Zero-point isotope shift between ⁷⁵As³²S and ⁷⁵As³⁴S

The ²Π state of ⁷⁵As³²S, not rotating and with electron spin ignored, is modelled in cm⁻¹ on the whole line by

H = −1.9258 d²/dx² + V, V = 41170y² − 100y³ − 400y⁴ − 800y⁵, y = 1 − e⁻ˣ < 1.

Here x = 1.6(r − 2.04) for a bond length r in Å, and the reduced mass 22.4092 u gives the kinetic coefficient K = 1.9258. V was fitted to CCSD(T)/def2-TZVPP energies from 1.84 to 2.30 Å (rms error 0.9 cm⁻¹ about its unrounded minimum) and made to keep a single well outside that range; the rounded numbers define H.

For ⁷⁵As³⁴S (reduced mass 23.3717 u) V is the same and K = 1.84649. With E(K) the lowest eigenvalue, bound Δ = E(1.9258) − E(1.84649), and the rms spread of r in ⁷⁵As³²S. All claims are about this model, not about experiment.

Bounds, including derived ones and any figure marked "at least", are rounded outwards (lower ones down, upper ones up). Percentages of Δ come from the printed bounds, and ⟨V⟩ is the printed upper bound less the kinetic energy.

Sturm's theorem gives V ≥ 39870y², a Morse curve, so at each K used below

E(K) ≥ √(39870K) − K/4.

This is 276.61 for ⁷⁵As³²S and 270.86 for ⁷⁵As³⁴S. The state exp(−px − be⁻ˣ) has kinetic energy Kp/2. For ⁷⁵As³²S, p = 145.7 and b = 146.2 give 140.2945300 and ⟨V⟩ ≈ 140.7852599, so E ≤ 281.0797899, with energy variance 0.008100. For ⁷⁵As³⁴S, p = 148.8 and b = 149.3 give 137.3788560 and ⟨V⟩ ≈ 137.8623577, so E ≤ 275.2412137, with energy variance 0.007955. From V ≥ 39800y², the next levels are at least 826.2 and 809.1. Temple's inequality subtracts 0.008100/545.12 and 0.007955/533.86, leaving the lower bounds 281.0797750 and 275.2411987.

Subtracting gives 1.3 ≤ Δ ≤ 10.3 with the Morse bound. But H is linear in K, so E(K) is concave, and the slope Δ/0.07931 lies between those of chords reaching a distance h further out on either side, to fictitious masses. Errors in E are then multiplied by 0.07931/h, while curvature costs more as h grows. With h = 0.9, the Morse formula gives E(2.8258) ≥ 334.94 and E(0.94649) ≥ 194.02, so

(334.94 − 281.0797899)/0.9 ≤ Δ/0.07931 ≤ (275.2412137 − 194.02)/0.9, or 4.7 ≤ Δ ≤ 7.2.

The table repeats this with three grades of bound on E, each also calculated at the fictitious masses. The last multiplies the trial state by a sextic in y (5 ms per mass), which gives [281.0797798, 281.0797799] and [275.2412040, 275.2412041] for the two real ones.

Δ from | Morse | Temple | Temple, 7 functions
subtraction | [1.3, 10.3] | [5.838561, 5.838592] | [5.8385757, 5.8385759]
h = 0.9 | [4.7, 7.2] | [5.2, 6.9] | [5.2, 6.9]
h = 0.3 | [4.2, 7.3] | [5.56, 6.17] | [5.56, 6.17]
h = 0.07 | [0, 11] | [5.72, 5.96] | [5.72, 5.96]
h = 0.02 | [−13, 24] | [5.76, 5.92] | [5.76, 5.92]
h = 0.004 | [−83, 93] | [5.77, 5.91] | [5.77, 5.91]

With the Morse bound, chords at h = 0.9 narrow the width from 154% of Δ to 43%. With Temple's, subtraction (0.00053% of Δ) beats the best chords (2.4%, at h = 0.004). With 7 functions, subtraction (3.4×10⁻⁶% of Δ) beats the best chords (2.4%, at h = 0.004). The table's best ends give 5.8385757 ≤ Δ ≤ 5.8385759 cm⁻¹. The harmonic rule √41170·(√1.9258 − √1.84649) = 5.859018 is too high by at least 0.020; less the Morse term 0.07931/4 it is 5.839191, too high by at least 0.00061.

The slope dE/dK is ⟨−d²/dx²⟩. Chords to K = 1.9258 ± 0.002, with 11 functions, put it between 72.829 and 72.868, so Heisenberg's inequality gives Var x ≥ 1/(4·72.868). In the other direction, the sum rule Σₙ(Eₙ − E₀)|x₀ₙ|² = 1.9258 gives Var x ≤ 1.9258/(E₁ − E₀). From V ≥ 39800y², E₂ ≥ 1372, and Lehmann's method with 10 functions proves E₁ − E₀ ≥ 559.229. Dividing by the scale 1.6 Å⁻¹, the rms spread of r in ⁷⁵As³²S lies in [3.6608, 3.6677] pm. A grid solution has 3.6645 pm, with 0.35% of the sum rule beyond n = 1 (both uncertified). The harmonic value 3.65488 pm is too low by at least 0.0059 pm.

Gaps and ratios use the printed bounds unless stated. Intermediate decimals and uncertified values are each rounded from full precision.